Frenkel–Kontorova chain in the potential 1.5(1 − cos x) + 0.8(1 − cos 2x)

An infinite classical chain has atoms at real positions xᵢ, measured as phases of the substrate (radians in H), and H = Σ [W(xᵢ₊₁ − xᵢ) + V(xᵢ)], with W(d) = (d − a)²/2 and V(x) = 1.5(1 − cos x) + 0.8(1 − cos 2x). Bound the least energy per site, E₀, over all configurations and mean spacings, for a = 40°, 65°, 95°, 115°, 135° and 175°.

Bounds are rounded outwards (lower ones down, upper ones up). Gaps come from the printed bounds.

Give the link from x to y the energy W(y − x) + (V(x) + V(y))/2 + u(y) − u(x). For any bounded u the last two terms telescope, so the cheapest link bounds E₀ from below. The symmetry (x, y) → (−y, −x) allows an odd u, so take u = Σ bₘ sin mx, with m = 1 to n. A linear program chooses the bₘ, and interval arithmetic on a refined grid, with a bound on the curvature between its points, proves each minimum. By periodicity only |y − x − a| ≤ π matters.

For a = 40°, the trial state, from a search of periodic ones, has every x = 0°. It gives E₀ ≤ 0.24370, while states with mean steps of 51.4° and 60° lie 405% and 472% higher (such comparisons use unrounded energies, and omit rivals with periods over 7 sites, which can lie closer or slightly lower). With u = 0 a cheapest link runs from about −9° to 9°, and changes sin x by 0.31, which a chain cannot do on average. Percentages are relative to the upper bound.

n | bₘ | lower bound | gap
0 | – | 0.131 | 46%
1 | 0.7 | 0.24369 | 0.0041%

For a = 65°, the trial state has every x = 0°. It gives E₀ ≤ 0.64351, while states with mean steps of 51.4° and 60° lie 92% and 108% higher. With u = 0 a cheapest link runs from about −15° to 15°, and changes sin x by 0.52.

n | bₘ | lower bound | gap
0 | – | 0.344 | 47%
1 | 1.14 | 0.64349 | 0.0031%

For a = 95°, the trial state has every x = 0°. It gives E₀ ≤ 1.37459, while states with mean steps of 51.4° and 60° lie 9.0% and 11% higher. With u = 0 a cheapest link runs from about −23° to 23°, and changes sin x by 0.78.

n | bₘ | lower bound | gap
0 | – | 0.729 | 47%
1 | 1.23 | 1.3320 | 3.1%
2 | 1.02, 0.26 | 1.37136 | 0.23%
3 | 1.0, 0.2, 0.1 | 1.37418 | 0.030%

For a = 115°, the trial state takes x = 24.8°, 180°, 335.2° and repeats 360° further on, a mean step of 120°. It gives E₀ ≤ 1.66114, while states with mean steps of 102.9° and 90° lie 1.1% and 2.0% higher. With u = 0 a cheapest link runs from about −28° to 28°, and changes sin x by 0.94.

n | bₘ | lower bound | gap
0 | – | 1.058 | 36%
1 | 0.71 | 1.6155 | 2.7%
2 | 0.625, 0.053 | 1.6247 | 2.2%
3 | 0.2220, 0.0450, 0.1785 | 1.65304 | 0.49%
5 | not listed | 1.66055 | 0.036%

For a = 135°, the trial state takes x = 24.8°, 180°, 335.2° and repeats 360° further on, a mean step of 120°. It gives E₀ ≤ 1.69160, while states with mean steps of 144° and 154.3° lie 2.1% and 3.5% higher. With u = 0 a cheapest link runs from about −34° to 34°, and changes sin x by 1.1.

n | bₘ | lower bound | gap
0 | – | 1.440 | 15%
1 | 0.2 | 1.6351 | 3.3%
2 | 0.344, −0.079 | 1.6639 | 1.6%
3 | 0.7029, −0.0940, −0.1496 | 1.68296 | 0.51%
5 | not listed | 1.69156 | 0.0024%

For a = 175°, the trial state takes x = 0°, 180° and repeats 360° further on, a mean step of 180°. It gives E₀ ≤ 1.50381, while states with mean steps of 154.3° and 205.7° lie 17% and 22% higher. With u = 0 a cheapest link runs from about 1° to 178°. That link already gives E₀ ≥ 1.50146, a gap of 0.16%, so no other u was tried.

The lower bounds took 3 s.